Freezing one spin at a time: a lower bound for an eight-site piece of the triangular lattice in the Hubbard model

The sites, with one orbital each, lie on a triangular grid:

 1   2   3
       4   5
 6   7   8

The 11 nearest-neighbour bonds are 1–2–3–4–5, 6–7–8, 2–4, 3–5, 4–7, 4–8 and 5–8. The Hamiltonian is H = −Σ tᵢⱼhᵢⱼ + U Σ nᵢ↑nᵢ↓, where hᵢⱼ = Σσ (c†ᵢσ cⱼσ + h.c.) hops along a bond. The hopping tᵢⱼ is 0.5 on 3–5 and 5–8, and 1 on the other bonds, with U = 4.

We bound E₀, the lowest energy of this finite lattice model with six electrons, from below using only 8×8 matrices.

Bounds are rounded outwards (lower ones down, upper ones up), unless marked “about”. Gaps and percentages come from the printed numbers.

The one-electron levels are −3.006, −1.414, −0.634, 0, 0.423, 1.284, 1.414 and 1.933, so six free electrons close a shell below a gap of 0.634. Minimizing the one-body part and the interaction separately gives about −10.11. From above, the best determinant found, which breaks spin symmetry with |n↑ − n↓| up to 0.79, gives −6.163 and a Lanczos vector of spin 0 over 3136 determinants gives E₀ ≤ −7.163, a correlation energy of 1.000.

Every multiplet has a state with three electrons of each spin. Write H = H↑ + H↓, where H↑ has the up spins' one-body terms and half of the interaction. The down electrons don't move in H↑ (a Falicov–Kimball model), so its minimum is found by freezing them on three sites, raising those by 2, and filling the lowest three levels. H↓ has the same minimum. There are 56 patterns, in 31 symmetry classes, and all were bounded in interval arithmetic in <0.01 s. These are the lowest eight and the highest two. A bond is cut if just one of its ends holds a frozen electron.

frozen on | equivalent patterns | bonds cut | moving electrons there | energy ≥
{3, 5, 8} | 1 | 5 | 0.32 | −3.9747
{1, 3, 5} | 2 | 5 | 0.28 | −3.9745
{1, 3, 8} | 2 | 7 | 0.33 | −3.9159
{1, 3, 6} | 2 | 5 | 0.29 | −3.8792
{1, 2, 5} | 2 | 5 | 0.24 | −3.8276
{1, 4, 5} | 2 | 7 | 0.33 | −3.7985
{3, 5, 6} | 2 | 5 | 0.35 | −3.7885
{2, 5, 6} | 2 | 7 | 0.32 | −3.7681
{2, 3, 7} | 2 | 7 | 0.51 | −3.3548
{2, 4, 7} | 1 | 7 | 0.65 | −3.1314

With {3, 5, 8} frozen, the filled levels are −2.485, −1.170 and −0.320, and the next is 0.689. Before rounding, the filled levels add up to the table's first energy, so E₀ ≥ 2×(−3.9747) = −7.9494. That closes 73% of the distance from −10.11 to the upper bound and leaves 79% of the correlation energy.

Nothing yet makes the frozen and the moving electrons share one density, as the two spins do at Sᶻ = 0 in any multiplet. Adding Σ wᵢ(nᵢ↑ − nᵢ↓) to H↑ and subtracting it from H↓ leaves H unchanged, and keeps the halves mirror images. A moving electron now pays wᵢ and a frozen one −wᵢ. The table gives mean densities per spin and site for the pattern above, each rounded on its own, and tuned values of w, with w₁ = 0.

equivalent sites | frozen | moving | trial state | w
1, 6 | 0 | 0.57 | 0.41 | 0
2, 7 | 0 | 0.49 | 0.41 | 0.19
3, 8 | 1 | 0.11 | 0.32 | 0.02
4 | 0 | 0.55 | 0.35 | 0.19
5 | 1 | 0.09 | 0.36 | −0.07

lowest patterns now | bonds cut | filled levels' sum ≥ | Σw over the pattern | energy ≥
{1, 2, 5} | 5 | −3.6161 | 0.12 | −3.7361
{1, 2, 4} | 5 | −3.3521 | 0.38 | −3.7321
{1, 4, 6} | 7 | −3.5409 | 0.19 | −3.7309
{3, 4, 8} | 7 | −3.4999 | 0.23 | −3.7299
{2, 3, 8} | 7 | −3.4996 | 0.23 | −3.7296
{2, 4, 6} | 7 | −3.3280 | 0.38 | −3.7080

So E₀ ≥ 2×(−3.7361) = −7.4722, and the gap shrinks by 61%, to 31% of the correlation energy. For other U and electron numbers N the same steps give:

U | N | a lowest pattern at w = 0 | bonds cut | E₀ ≥ | with tuned w | E₀ ≤ (determinant)
−4 | 6 | {2, 5, 7} | 9 | −17.630 | −17.370 | −16.043
0.5 | 6 | {3, 5, 8} | 5 | −9.697 | −9.584 | −9.525
2 | 6 | {3, 5, 8} | 5 | −8.757 | −8.366 | −7.817
8 | 6 | {1, 3, 5} | 5 | −7.211 | −6.610 | −4.630
16 | 6 | {1, 3, 5} | 5 | −6.630 | −5.960 | −3.770
4 | 2 | {1} | 1 | −5.979 | −5.504 | −5.279
4 | 4 | {1, 5} | 4 | −8.332 | −7.554 | −6.813
4 | 8 | {2, 4, 5, 7} | 8 | −5.571 | −5.046 | −3.503
4 | 10 | {2, 3, 4, 7, 8} | 5 | −0.133 | 1.466 | 2.670
4 | 12 | {1, 2, 3, 4, 5, 7} | 4 | 9.558 | 10.043 | 10.872